Bounds on BeH₃⁵⁺ (triangle with a long tail, R = 1.25 bohr) carried over from other molecules

Two electrons move in the continuum around fixed nuclei: H(1), H(2) and H(3) form an equilateral triangle of side R, and Be is a distance 2R beyond H(3), on the line from the triangle's centre, where R = 1.25. In atomic units Ĥ = h₁ + h₂ + 1/r₁₂, with h = −∇²/2 − 1/r_H(1) − 1/r_H(2) − 1/r_H(3) − 4/r_Be. Energies omit the nuclear repulsion, 3·1/1.25 + 4/2.5 + 2·4/3.637 ≈ 6.200. The point group is C2v, with H(1) at (0, 0.63, −2.20), H(2) at (0, −0.63, −2.20), H(3) at (0, 0, −1.12) and Be at (0, 0, 1.38). How well do certified results for other charges and sizes bound the energy E of its lowest singlet and triplet, with no new integral?

Bounds are rounded outwards (lower ones down, upper ones up), with L/κ and its weighted sum rounded down and the cost of missing charge up. Percentages come from the printed numbers.

Let another molecule have the certified lower bound L, and fit on some of these centres when enlarged κ times. Scaling gives κT − ΣZ/r + 1/r₁₂ ≥ L/κ with its charges Z, where T is the kinetic energy. Averaging over equivalent placings shares those charges out. From a library of solved molecules of comparable charge and size, a linear program picks some, with weights w that use no more repulsion than Ĥ has (Σw ≤ 1), and leave a share t = 1 − Σwκ ≥ 0 of T. If charges totalling z are missing once w is rounded down, they and tT are bounded like a hydrogenic atom, which costs z²/t for singlets and 5z²/(8t) for triplets. Then E is at least Σ wL/κ less that cost. Each row names a molecule, its charges and the centres that it is put on, and κ is the first two centres' distance here over that in the molecule (rounded up if irrational). The linear program is run with molecules of up to two, three and then four centres, and a run is left out if it closes under a tenth of the remaining gap to the direct upper bound below.

singlets of diatomics | L | κ | Z at H(1) | Z at H(3) | Z at Be | L/κ | w
Li₂⁴⁺ (3, 3) on H(1), H(2) | −10.670 | 1.25/3 = 5/12 | 3 | 0 | 0 | −25.608 | 0.154
BH⁴⁺ (5, 1) on Be, H(3) | −22.698 | 2.5/3 = 5/6 | 0 | 1 | 5 | −27.238 | 0.162
BLi⁶⁺ (5, 3) on Be, H(1) | −24.434 | 3.636641/2.5 ≈ 1.45466 | 1.5 | 0 | 5 | −16.798 | 0.358
BLi⁶⁺ (5, 3) on Be, H(3) | −24.434 | 2.5/2.5 = 1 | 0 | 3 | 5 | −24.434 | 0.279
weighted sum |  | 74920121/75000000 | 0.999 | 0.999 | 3.995 | −21.1870 | 0.953

With z = 2·0.001 + 0.001 + 0.005 and t = 79879/75000000, E ≥ −21.1870 − 0.0601 = −21.2471.

singlets of up to four centres | L | κ | Z at H(1) | Z at H(3) | Z at Be | L/κ | w
LiH₃⁴⁺ (1, 1, 1, 3) on H(1), H(2), H(3), Be | −8.869 | 1.25/1.5 = 5/6 | 1 | 1 | 3 | −10.643 | 0.756
BH₃⁶⁺ (1, 1, 1, 5) on H(1), H(2), H(3), Be | −23.932 | 1.25/1.25 = 1 | 1 | 1 | 5 | −23.932 | 0.243
weighted sum |  | 0.873 | 0.999 | 0.999 | 3.483 | −13.8616 | 0.999

With z = 2·0.001 + 0.001 + 0.517 and t = 0.127, E ≥ −13.8616 − 2.1292 = −15.9908. From above, the library's best singlet trial function for this shape, that of LiH₃⁴⁺ (1, 1, 1, 3) on H(1), H(2), H(3), Be, with κ = 5/6, has T ≤ 7.263, 1/r₁₂ ≤ 1.564 and Σ1/r ≥ 0.460 at H(1)/H(2), 0.672 at H(3) and 5.366 at Be, so E ≤ 7.263/(5/6)² + (1.564 − 2·0.460 − 0.672 − 4·5.366)/(5/6) ≤ −15.331.

triplets of diatomics | L | κ | Z at H(1) | Z at H(3) | Z at Be | L/κ | w
BeLi⁵⁺ (4, 3) on H(1), H(2) | −15.518 | 1.25/2 = 0.625 | 3.5 | 0 | 0 | −24.829 | 0.135
BLi⁶⁺ (5, 3) on Be, H(1) | −19.815 | 3.636641/2.5 ≈ 1.45466 | 1.5 | 0 | 5 | −13.622 | 0.349
BLi⁶⁺ (5, 3) on Be, H(3) | −19.815 | 2.5/2.5 = 1 | 0 | 3 | 5 | −19.815 | 0.296
NH⁶⁺ (7, 1) on Be, H(3) | −30.191 | 2.5/2.5 = 1 | 0 | 1 | 7 | −30.191 | 0.109
weighted sum |  | 0.99705134 | 0.996 | 0.997 | 3.988 | −17.2621 | 0.889

With z = 2·0.004 + 0.003 + 0.012 and t = 0.00294866, E ≥ −17.2621 − 0.1122 = −17.3743.

triplets of up to four centres | L | κ | Z at H(1) | Z at H(3) | Z at Be | L/κ | w
LiH₃⁴⁺ (1, 1, 1, 3) on H(1), H(2), H(3), Be | −7.868 | 1.25/1.5 = 5/6 | 1 | 1 | 3 | −9.442 | 0.713
BH₃⁶⁺ (1, 1, 1, 5) on H(1), H(2), H(3), Be | −17.111 | 1.25/1.25 = 1 | 1 | 1 | 5 | −17.111 | 0.286
weighted sum |  | 5281/6000 | 0.999 | 0.999 | 3.569 | −11.6259 | 0.999

With z = 2·0.001 + 0.001 + 0.431 and t = 719/6000, E ≥ −11.6259 − 0.9824 = −12.6083. From above, the library's best triplet trial function for this shape, that of LiH₃⁴⁺ (1, 1, 1, 3) on H(1), H(2), H(3), Be, with κ = 5/6, has T ≤ 5.365, 1/r₁₂ ≤ 0.278 and Σ1/r ≥ 1.141 at H(1)/H(2), 1.396 at H(3) and 3.276 at Be, so E ≤ 5.365/(5/6)² + (0.278 − 2·1.141 − 1.396 − 4·3.276)/(5/6) ≤ −12.079.

Solving this system directly shows the losses. In brackets is each bound's distance from the direct upper bound, relative to the ionization energy (the ion's ground energy, from a separate trial function, less this level's upper bound: −8.951 + 15.558 = 6.607 for ¹A₁, −8.951 + 12.197 = 3.246 for ³A₁):

spin | direct enclosure | direct, without electron repulsion | carried lower bounds | carried upper bound
singlet | [−15.55813645, −15.55812885] | −17.916 (36%) | −21.2471 (86%), −15.9908 (6.5%) | −15.331 (3.4%)
triplet | [−12.197627, −12.197457] | −12.595 (12%) | −17.3743 (159%), −12.6083 (13%) | −12.079 (3.6%)

The carried bounds alone put the triplet at least 2.7227 above the singlet.